Bounds on the magnetization curve of the spin-1/2 Heisenberg antiferromagnet on a modulated checkerboard lattice, J = (1, 3/4, 1, 1/3)

Spins 1/2 sit on an infinite checkerboard lattice with a periodic pattern of couplings. Its 2D cell has eight sites (A1 to A4, B1 to B4), and A4(1,0) is A4 shifted by (1,0) cells. Each cell's 24 bonds form four symmetry classes:
class 1, J₁ = 1: A1–A2, A1–A4(1,0), A2–A3(1,0), A3–A4 (making squares)
class 2, J₂ = 3/4: B1–B2, B1–B3(0,−1), B2–B4(0,−1), B3–B4 (making squares)
class 3, J₃ = 1: A1–B2, A1–B3, A2–B1, A2–B4(1,−1), A3–B2, A3–B3, A4–B1(−1,1), A4–B4 (making squares)
class 4, J₄ = 1/3: A1–B1, A1–B1(0,1), A2–B2, A2–B2(1,0), A3–B4, A3–B4(0,−1), A4–B3, A4–B3(−1,0) (making chains)
H = Σ J Sᵢ·Sⱼ − h Σ Sᶻᵢ counts each bond once, with ħ = 1. Bound the ground-state energy per site e at every h ≥ 0, and the field h* at which all spins become polarized.

Decimal bounds and ranges are rounded outwards (lower ends down, upper ends up). Gaps come from the rounded bounds.

Let c₁, c₂, c₃, c₄ be the mean of ⟨S·S⟩ over each class, and m that of ⟨Sᶻ⟩, which by site letter is m = (1/2)m(A) + (1/2)m(B). Then e = (1/2)c₁ + (3/8)c₂ + c₃ + (1/3)c₄ − hm. A piece with total spin T has Tᶻ ≤ T, so any rising line under its levels, plotted against T, is an operator inequality in Tᶻ. Averaged over the piece's symmetry copies, it holds for these means in any state. S₁, S₂, … are a piece's spins as listed, and a sum of spins shares its letter with its quantum number.

The bond A1–A2 has levels −3/4, 1/4 at T = 0, 1, so c₁ ≥ max[−3/4, 2m(A) − 3/4].
The bond B1–B2 likewise gives c₂ ≥ max[−3/4, 2m(B) − 3/4].
The bond A1–B2 likewise gives c₃ ≥ max[−3/4, m(A) + m(B) − 3/4].
The bond A1–B1 likewise gives c₄ ≥ max[−3/4, m(A) + m(B) − 3/4].
(a) On the tetrahedron {A1, A2, B1, B2}, T = S₁+S₂+S₃+S₄ gives S₁·S₂ + S₁·S₃ + S₁·S₄ + S₂·S₃ + S₂·S₄ + S₃·S₄ = (1/2)T(T+1) − 3/2. Its lowest level for each T is −3/2, −1/2, 3/2 at T = 0, 1, 2, and Tᶻ averages to 2m(A) + 2m(B). So
  c₁ + c₂ + 2c₃ + 2c₄ ≥ max[−3/2, 2m(A) + 2m(B) − 3/2, 4m(A) + 4m(B) − 5/2].
(b) On the four-arm star {A1, A2, B2, B3, A4(1,0)}, K = S₂+S₃+S₄+S₅ and T = S₁+K give S₁·K = (1/2)T(T+1) − (1/2)K(K+1) − 3/8. Its lowest level for each T is −1, −3/2, 1 at T = 1/2, 3/2, 5/2, and Tᶻ averages to 3m(A) + 2m(B). So
  2c₁ + 2c₃ ≥ max[−3/2, (15/2)m(A) + 5m(B) − 21/4].
(c) The four-arm star {B1, A2, B2, B3(0,−1), A4(1,−1)} has the levels of (b), and Tᶻ averages to 2m(A) + 3m(B). So
  2c₂ + 2c₃ ≥ max[−3/2, 5m(A) + (15/2)m(B) − 21/4].

Minimizing e under these, with c₁ ≤ 1/4, c₂ ≤ 1/4, c₃ ≤ 1/4, c₄ ≤ 1/4, |m(A)| ≤ 1/2 and |m(B)| ≤ 1/2, gives a broken line:
h | optimal c₁, c₂, c₃, c₄ | optimal m(A), m(B) | e ≥
0 to 11/12 | 0, 0, −3/4, 0 | −3/8, 3/8 | −3/4
11/12 to 7/4 | −1/4, −1/4, −1/2, 1/4 | 0, 1/4 | −61/96 − (1/8)h
7/4 to 13/4 | −1/2, 0, −1/4, 1/4 | 1/8, 3/8 | −5/12 − (1/4)h
13/4 to 4 | −7/12, 1/4, −1/6, 1/4 | 1/12, 1/2 | −9/32 − (7/24)h
above 4 | 1/4, 1/4, 1/4, 1/4 | 1/2, 1/2 | 53/96 − (1/2)h
As e is concave in h, and its slope is at least −1/2, only the corners need proof, each by a positive combination of the inequalities:
  h = 0: e = (1/8)c₃ + (1/6)(c₁ + c₂ + 2c₃ + 2c₄) + (1/3)(c₁ + c₃) + (5/24)(c₂ + c₃) ≥ −3/32 − 1/4 − 1/4 − 5/32 = −3/4
  h = 11/12: e = (1/8)(c₃ − m(A) − m(B)) + (1/6)(c₁ + c₂ + 2c₃ + 2c₄ − 2m(A) − 2m(B)) + (1/3)(c₁ + c₃) + (5/24)(c₂ + c₃) ≥ −3/32 − 1/4 − 1/4 − 5/32 = −3/4
  h = 7/4: e = (1/8)(c₃ − m(A) − m(B)) + (5/12)(−c₄) + (3/8)(c₁ + c₂ + 2c₃ + 2c₄ − 2m(A) − 2m(B)) + (1/8)(c₁ + c₃) ≥ −3/32 − 5/48 − 9/16 − 3/32 = −41/48
  h = 13/4: e = (5/24)(c₁ − 2m(A)) + (5/24)(c₂ − 2m(B)) + (13/24)(c₃ − m(A) − m(B)) + (1/6)(c₁ + c₂ + 2c₃ + 2c₄ − 4m(A) − 4m(B)) + (1/8)(c₁ + c₃) ≥ −5/32 − 5/32 − 13/32 − 5/12 − 3/32 = −59/48
  h = 4: e = (1/4)(−m(B)) + (1/3)(c₁ − 2m(A)) + (5/24)(c₂ − 2m(B)) + (2/3)(c₃ − m(A) − m(B)) + (1/6)(c₁ + c₂ + 2c₃ + 2c₄ − 4m(A) − 4m(B)) ≥ −1/8 − 1/4 − 5/32 − 1/2 − 5/12 = −139/96

Trial states give upper bounds. In the cone state the spins have azimuth 0° at A1, 180° at A2, 0° at A3, 180° at A4, 0° at B1, 180° at B2, 180° at B3, 0° at B4 in every cell, and one polar angle θ. So e ≤ −(37/96) sin²θ + (53/96) cos²θ − (1/2)h cos θ, which is least at cos θ = (4/15)h, up to 1.
State 1 has each class-3 square at its lowest level with T = Tᶻ = 0: c₁ = 0, c₂ = 0, c₃ = −1/2, c₄ = 0 and m = 0, so e ≤ −1/2.
State 2 has each class-3 square at its lowest level with T = Tᶻ = 1, shared equally by its sites: c₁ = 1/16, c₂ = 1/16, c₃ = −1/4, c₄ = 1/16 and m = 1/4, so e ≤ −67/384 − (1/4)h.
State 3 has each class-1 square at its lowest level with T = Tᶻ = 1, shared equally by its sites, and the other spins up: c₁ = −1/4, c₂ = 1/4, c₃ = 1/8, c₄ = 1/8 and m = 3/8, so e ≤ 13/96 − (3/8)h.
State 4 has all spins up: c₁ = 1/4, c₂ = 1/4, c₃ = 1/4, c₄ = 1/4 and m = 1/2, so e ≤ 53/96 − (1/2)h.

The pieces are added one at a time below. Gaps are relative to 0.500, the size of the trial energy at h = 0. The last column is what the inequalities allow once e is at most the trial energy, before that is rounded.
h | e ≥ from bonds | with (a) | with (b) | with (c) | e ≤ | gap | m over its saturated value
0 | −1.657 | −0.948 | −0.855 | −0.750 | −0.500 (state 1) | 50% | ≤ 0.41
1 | −1.657 | −0.948 | −0.855 | −0.761 | −0.500 (state 1) | 52% | ≤ 0.64
2 | −1.657 | −0.948 | −0.917 | −0.917 | −0.674 (state 2) | 49% | ≤ 0.78
3 | −1.657 | −1.198 | −1.167 | −1.167 | −0.989 (state 3) | 36% | 0.23 to 0.92

Above h = 4 the lower bound equals the polarized state's energy, so h* ≤ 4. The cone is lower than that state up to h = 15/4. Small tilts εu, with u = −3, 3, −3, 3, −2, 2, 2, −2 on A1, A2, A3, A4, B1, B2, B3, B4, do better. As Σ(uᵢ − uⱼ)² is 144, 64, 200 and 8 by class, they change a cell's energy by ε²/2 times hΣSᵢuᵢ² − ΣJSᵢSⱼ(uᵢ − uⱼ)² = 26h − 296/3, which is negative for h < 148/39. So 3.794 ≤ h* ≤ 4.000.